Heisenberg tree of five spins with a mode that stretches two bonds

With Pauli matrices X, Y, Z, and no cut-off on the quanta, whose energy is the unit,
H = h + a†a + gV(a + a†), g = 0.4,
h = Z₁ + Z₂ + Z₃ + Z₄ + Z₅ + X₁X₂ + Y₁Y₂ + Z₁Z₂ + X₂X₃ + Y₂Y₃ + Z₂Z₃ + X₃X₄ + Y₃Y₄ + Z₃Z₄ + X₃X₅ + Y₃Y₅ + Z₃Z₅,
V = X₁X₂ + Y₁Y₂ + Z₁Z₂ + X₃X₅ + Y₃Y₅ + Z₃Z₅.
Enclose the lowest energy E.

Bounds are rounded outwards (lower ones down, upper ones up). Gaps come from the printed numbers.

h has the lowest level −8.419. With |A|² = A†A, dropping |a + gV|² leaves h − 0.16V² ≥ −13.416, where
V² = 6 − 2(X₁X₂ + Y₁Y₂ + Z₁Z₂ + X₃X₅ + Y₃Y₅ + Z₃Z₅) + 2(X₁X₂X₃X₅ + X₁X₂Y₃Y₅ + X₁X₂Z₃Z₅ + Y₁Y₂X₃X₅ + Y₁Y₂Y₃Y₅ + Y₁Y₂Z₃Z₅ + Z₁Z₂X₃X₅ + Z₁Z₂Y₃Y₅ + Z₁Z₂Z₃Z₅).
The bound ignores the commutators
C = [h, V] = 2i(X₁Y₂Z₃ − X₁Z₂Y₃ − Y₁X₂Z₃ + Y₁Z₂X₃ + Z₁X₂Y₃ − Z₁Y₂X₃ − X₂Y₃Z₅ + X₂Z₃Y₅ + Y₂X₃Z₅ − Y₂Z₃X₅ − Z₂X₃Y₅ + Z₂Y₃X₅ + X₃Y₄Z₅ − X₃Z₄Y₅ − Y₃X₄Z₅ + Y₃Z₄X₅ + Z₃X₄Y₅ − Z₃Y₄X₅),
D = [V, C] = 8(X₁X₃ + Y₁Y₃ + Z₁Z₃ + X₂X₅ + Y₂Y₅ + Z₂Z₅ − X₃X₄ − Y₃Y₄ − Z₃Z₄ + X₄X₅ + Y₄Y₅ + Z₄Z₅) − 16(X₂X₃ + Y₂Y₃ + Z₂Z₃) − 8(X₁Y₂X₃Y₅ − X₁Y₂Y₃X₅ + X₁Z₂X₃Z₅ − X₁Z₂Z₃X₅ − Y₁X₂X₃Y₅ + Y₁X₂Y₃X₅ + Y₁Z₂Y₃Z₅ − Y₁Z₂Z₃Y₅ − Z₁X₂X₃Z₅ + Z₁X₂Z₃X₅ − Z₁Y₂Y₃Z₅ + Z₁Y₂Z₃Y₅),
C†C = 72 − 8(X₁X₂ + Y₁Y₂ + Z₁Z₂ + X₁X₃ + Y₁Y₃ + Z₁Z₃ + X₂X₅ + Y₂Y₅ + Z₂Z₅ + X₃X₄ + Y₃Y₄ + Z₃Z₄ + X₄X₅ + Y₄Y₅ + Z₄Z₅) − 16(X₁X₅ + Y₁Y₅ + Z₁Z₅ + X₂X₃ + Y₂Y₃ + Z₂Z₃ − X₂X₄ − Y₂Y₄ − Z₂Z₄ + X₃X₅ + Y₃Y₅ + Z₃Z₅) + 16(X₁X₂X₃X₅ + Y₁Y₂Y₃Y₅ + Z₁Z₂Z₃Z₅ − X₂X₃X₄X₅ − Y₂Y₃Y₄Y₅ − Z₂Z₃Z₄Z₅) + 8(X₁X₂Y₃Y₅ + X₁X₂Z₃Z₅ + X₁Y₂X₃Y₅ + X₁Z₂X₃Z₅ + Y₁X₂Y₃X₅ + Y₁Y₂X₃X₅ + Y₁Y₂Z₃Z₅ + Y₁Z₂Y₃Z₅ + Z₁X₂Z₃X₅ + Z₁Y₂Z₃Y₅ + Z₁Z₂X₃X₅ + Z₁Z₂Y₃Y₅ + X₁Y₂X₄Y₅ − X₁Y₂Y₄X₅ + X₁Z₂X₄Z₅ − X₁Z₂Z₄X₅ − Y₁X₂X₄Y₅ + Y₁X₂Y₄X₅ + Y₁Z₂Y₄Z₅ − Y₁Z₂Z₄Y₅ − Z₁X₂X₄Z₅ + Z₁X₂Z₄X₅ − Z₁Y₂Y₄Z₅ + Z₁Y₂Z₄Y₅ − X₂X₃Y₄Y₅ − X₂X₃Z₄Z₅ − X₂Y₃Y₄X₅ − X₂Z₃Z₄X₅ − Y₂X₃X₄Y₅ − Y₂Y₃X₄X₅ − Y₂Y₃Z₄Z₅ − Y₂Z₃Z₄Y₅ − Z₂X₃X₄Z₅ − Z₂Y₃Y₄Z₅ − Z₂Z₃X₄X₅ − Z₂Z₃Y₄Y₅).

Eigenstates have ⟨[H, Va]⟩ = ⟨(C − V)a − gV²⟩ = 0. Adding cg times this and its adjoint turns the square into |a + g(1 − c)V − gcC|², and leaves h − g²[(1 + c²)V² − c(1 − c)D + c²C†C]. Its lowest level, a lower bound on E for any c, is at least −13.309 at c = 0.02, −13.277 at 0.03, −13.256 at 0.05, −13.445 at 0.1 and −13.954 at 0.15 (near the best of eleven values tried, 10 ms in all). For c = 0.05 the operator is
h − 0.1604V² + 0.0076D − 0.0004C†C.

The adiabatic bound works with the coordinate q = (a + a†)/2 instead. The zero-point energy of an oscillator of frequency κ gives a†a ≥ (1 − κ²)q² − (1 − κ)/2, and what is left can be minimized at each q. The lowest level of h + 0.8qV is concave in q, so it lies above its chords, and its slope is at most 4.8 in size. At q = −2.8, −2.4, …, 2.8 it is at least −8.224, −7.789, −7.42, −7.145, −6.988, −6.97, −7.093, −8.419, −9.989, −11.683, −13.45, −15.262, −17.102, −18.961, −20.833. With κ = 0.05 the worst piece is −7.807 − 4.6475q + 0.9975q² − 0.475, at q ≈ 2.330, so E ≥ −13.696. A finer and wider grid gives −13.694 at κ = 0.05, and a coherent state at q = 2.3 gives E ≤ −13.203.

Ritz gives −9.965 with 1 quantum, −10.938 with 2, −12.093 with 4, −13.005 with 8 and −13.21488 with 16. From below, E ≥ x if every 32×32 pivot Fₙ = h + n − x − (n + 1)g²VFₙ₊₁⁻¹V is positive, where a completed square shows Fₙ ≥ n/2 for large n. With that and Ritz at 45 quanta, E is in [−13.2153634, −13.2153633] (80 ms). Relative to the shift from h's level (≈ 4.80) the gaps are 4.2% (square), 0.85% (commutator) and 10% (adiabatic).

uncertified means | h | V² | D | C†C
lowest level at c = 0 | −8.02 | 33.73 | 42.81 | 240.58
at c = 0.05 | −7.84 | 34.47 | 27.74 | 238.48
Ritz state, with ⟨a†a⟩ ≈ 5.4 | −7.79 | 34.72 | 27.58 | 239.24

As g varies, with the lower bounds on the left:
g | square | commutator (c) | adiabatic (κ) | E | coherent state
0.1 | −8.690 | −8.660 (0.1) | −8.970 (0.55) | [−8.650, −8.649] | −8.642
0.2 | −9.551 | −9.460 (0.1) | −9.852 (0.2) | [−9.424, −9.423] | −9.405
0.3 | −11.105 | −10.965 (0.05) | −11.376 (0.1) | [−10.914, −10.913] | −10.896
0.4 | −13.416 | −13.256 (0.05) | −13.694 (0.05) | [−13.216, −13.215] | −13.203
0.6 | −20.347 | −20.221 (0.03) | −20.690 (0) | [−20.193, −20.192] | −20.183
0.8 | −30.286 | −30.201 (0.02) | −30.677 (0) | [−30.178, −30.177] | −30.174